A local average in the lattice gas with at most two particles to a bond on the hexagonal diamond lattice

The infinite hexagonal diamond lattice has sites A, B, C and D in each cell (x,y,z). The bonds are A–B, A–B(−1,0,0), A–B(0,−1,0), A–D(0,0,−1), B–C, C–D, C–D(1,0,0), C–D(0,1,0) and their translates, where a bare letter means cell 0. Each site holds n = 0 to 2 particles, and cᵢⱼ is 1 if nᵢ + nⱼ > 2 and otherwise 0. The Boltzmann weight has a factor (1 − cᵢⱼ) for each bond and 3^nᵢ for each site. Bound ⟨nᵢ⟩ on site B, averaged over the lattice's symmetries, in any periodic Gibbs state.

Bounds are rounded outwards (lower ones down, upper ones up), and the gaps between them come from the printed numbers.

Averaging over lattice symmetries keeps a state Gibbs. In a Gibbs state any finite set of free sites has Boltzmann probabilities given its boundary (the Dobrushin–Lanford–Ruelle equations), but the boundary's distribution is unknown. So any quantity's average lies between its least and greatest conditional mean, and terms that average to zero by symmetry may be added to it first. The tables give these conditional means, with one boundary state for each distinct row of means, and in each ⟨X⟩ is the wanted average. Boundary states that break an exclusion, or leave the free sites no allowed state, cannot occur and are left out.

Let site 0 = A be free, with the boundary 1 = B, 2 = B(−1,0,0), 3 = B(0,−1,0), 4 = D(0,0,−1). Take X = n₀, Y = (n₁ + n₂ + n₃ + n₄)/4, V = n₀² and W = (n₁² + n₂² + n₃² + n₄²)/4. By symmetry ⟨X⟩ = ⟨Y⟩ and ⟨V⟩ = ⟨W⟩.
boundary | odds 0:1:2 | X | Y | V | W | X + (6/7)(X − Y) − (6/7)(V − W) | X − (5/8)(X − Y) + (1/11)(V − W)
0000 | 1:3:9 | 21/13 | 0 | 3 | 0 | 3/7 | 0.878
0001 | 1:3:0 | 3/4 | 1/4 | 3/4 | 1/4 | 0.750 | 0.483
0002 | 1:0:0 | 0 | 1/2 | 0 | 1 | 3/7 | 0.222
0011 | 1:3:0 | 3/4 | 1/2 | 3/4 | 1/2 | 0.750 | 0.616
0012 | 1:0:0 | 0 | 3/4 | 0 | 5/4 | 3/7 | 0.355
0022 | 1:0:0 | 0 | 1 | 0 | 2 | 0.857 | 0.443
0111 | 1:3:0 | 3/4 | 3/4 | 3/4 | 3/4 | 0.750 | 0.750
0112 | 1:0:0 | 0 | 1 | 0 | 3/2 | 3/7 | 0.489
0122 | 1:0:0 | 0 | 5/4 | 0 | 9/4 | 0.857 | 0.577
0222 | 1:0:0 | 0 | 3/2 | 0 | 3 | 1.286 | 0.665
1111 | 1:3:0 | 3/4 | 1 | 3/4 | 1 | 0.750 | 0.884
1112 | 1:0:0 | 0 | 5/4 | 0 | 7/4 | 3/7 | 0.622
1122 | 1:0:0 | 0 | 3/2 | 0 | 5/2 | 0.857 | 0.710
1222 | 1:0:0 | 0 | 7/4 | 0 | 13/4 | 1.286 | 0.798
2222 | 1:0:0 | 0 | 2 | 0 | 4 | 1.714 | 39/44
X + (6/7)(X − Y) − (6/7)(V − W) is least at 0000, 0002 and three other rows, so ⟨X⟩ ≥ 3/7. X − (5/8)(X − Y) + (1/11)(V − W) is greatest at 2222, so ⟨X⟩ ≤ 39/44.

Let sites 0 = D(0,0,−1) and 1 = A be free, with the boundary 2 = C(0,0,−1), 3 = C(−1,0,−1), 4 = C(0,−1,−1), 5 = B, 6 = B(−1,0,0), 7 = B(0,−1,0). Take X = (n₀ + n₁)/2 and Y = (n₂ + n₃ + n₄ + n₅ + n₆ + n₇)/6. By symmetry ⟨X⟩ = ⟨Y⟩.
boundary | odds 00:01:02:10:11:20 | X | Y | X − (4/7)(X − Y) | X − (1/12)(X − Y)
000000 | 1:3:9:3:9:9 | 15/17 | 0 | 45/119 | 0.809
000001 | 1:3:0:3:9:9 | 21/25 | 1/6 | 0.455 | 0.784
000002 | 1:0:0:3:0:9 | 21/26 | 1/3 | 0.537 | 0.768
000011 | 1:3:0:3:9:9 | 21/25 | 1/3 | 0.550 | 0.798
000012 | 1:0:0:3:0:9 | 21/26 | 1/2 | 0.632 | 0.782
000022 | 1:0:0:3:0:9 | 21/26 | 2/3 | 0.727 | 0.796
000111 | 1:3:0:3:9:9 | 21/25 | 1/2 | 0.646 | 0.812
000122 | 1:0:0:3:0:9 | 21/26 | 5/6 | 0.822 | 0.810
000222 | 1:0:0:3:0:9 | 21/26 | 1 | 0.918 | 257/312
001001 | 1:3:0:3:9:0 | 3/4 | 1/3 | 0.512 | 0.715
001002 | 1:0:0:3:0:0 | 3/8 | 1/2 | 0.446 | 0.385
001011 | 1:3:0:3:9:0 | 3/4 | 1/2 | 0.607 | 0.729
001012 | 1:0:0:3:0:0 | 3/8 | 2/3 | 0.542 | 0.399
001022 | 1:0:0:3:0:0 | 3/8 | 5/6 | 0.637 | 0.413
001111 | 1:3:0:3:9:0 | 3/4 | 2/3 | 0.702 | 0.743
001122 | 1:0:0:3:0:0 | 3/8 | 1 | 0.732 | 0.427
001222 | 1:0:0:3:0:0 | 3/8 | 7/6 | 0.827 | 0.441
002002 | 1:0:0:0:0:0 | 0 | 2/3 | 0.381 | 0.056
002012 | 1:0:0:0:0:0 | 0 | 5/6 | 0.476 | 0.069
002022 | 1:0:0:0:0:0 | 0 | 1 | 0.571 | 0.083
002122 | 1:0:0:0:0:0 | 0 | 7/6 | 0.667 | 0.097
002222 | 1:0:0:0:0:0 | 0 | 4/3 | 0.762 | 0.111
011111 | 1:3:0:3:9:0 | 3/4 | 5/6 | 0.798 | 0.757
011222 | 1:0:0:3:0:0 | 3/8 | 4/3 | 0.923 | 0.455
012222 | 1:0:0:0:0:0 | 0 | 3/2 | 0.857 | 0.125
022222 | 1:0:0:0:0:0 | 0 | 5/3 | 0.952 | 0.139
111111 | 1:3:0:3:9:0 | 3/4 | 1 | 0.893 | 0.771
111222 | 1:0:0:3:0:0 | 3/8 | 3/2 | 1.018 | 0.469
122222 | 1:0:0:0:0:0 | 0 | 11/6 | 1.048 | 0.153
222222 | 1:0:0:0:0:0 | 0 | 2 | 1.143 | 0.167
X − (4/7)(X − Y) is least at 000000, so ⟨X⟩ ≥ 45/119. X − (1/12)(X − Y) is greatest at 000222, so ⟨X⟩ ≤ 257/312.

Using every such identity gives a linear program for the boundary states' probabilities. Each row below adds one set of free sites, which replaces any that it contains. Gaps are relative to |⟨nᵢ⟩|, which is 0.731 at the Monte Carlo estimate.
region added | unknowns | ⟨nᵢ⟩ ≥ | ⟨nᵢ⟩ ≤ | gap | time
each single site | 30 | 0.428 | 0.883 | 62% | 0.01 s
D(0,0,−1), A | 92 | 0.491 | 0.814 | 44% | 0.01 s
B(−1,0,0), A | 308 | 0.631 | 0.779 | 20% | 0.06 s

In row 2, the range is [0.000, 0.883] from one region and its own symmetries alone, [0.491, 0.814] with identities between single sites and the same with those between pairs. The largest shifts, in total variation, that each neighbour alone can cause in a site's distribution sum to as much as 4×12/13 ≈ 3.69, so Dobrushin's criterion does not apply. With the weight 3^(nᵢ) changed to w^(nᵢ), row 2 gives [0.471, 0.679] at w = 3/2, [0.482, 0.739] at w = 2, [0.496, 0.889] at w = 5 and [0.498, 0.932] at w = 8.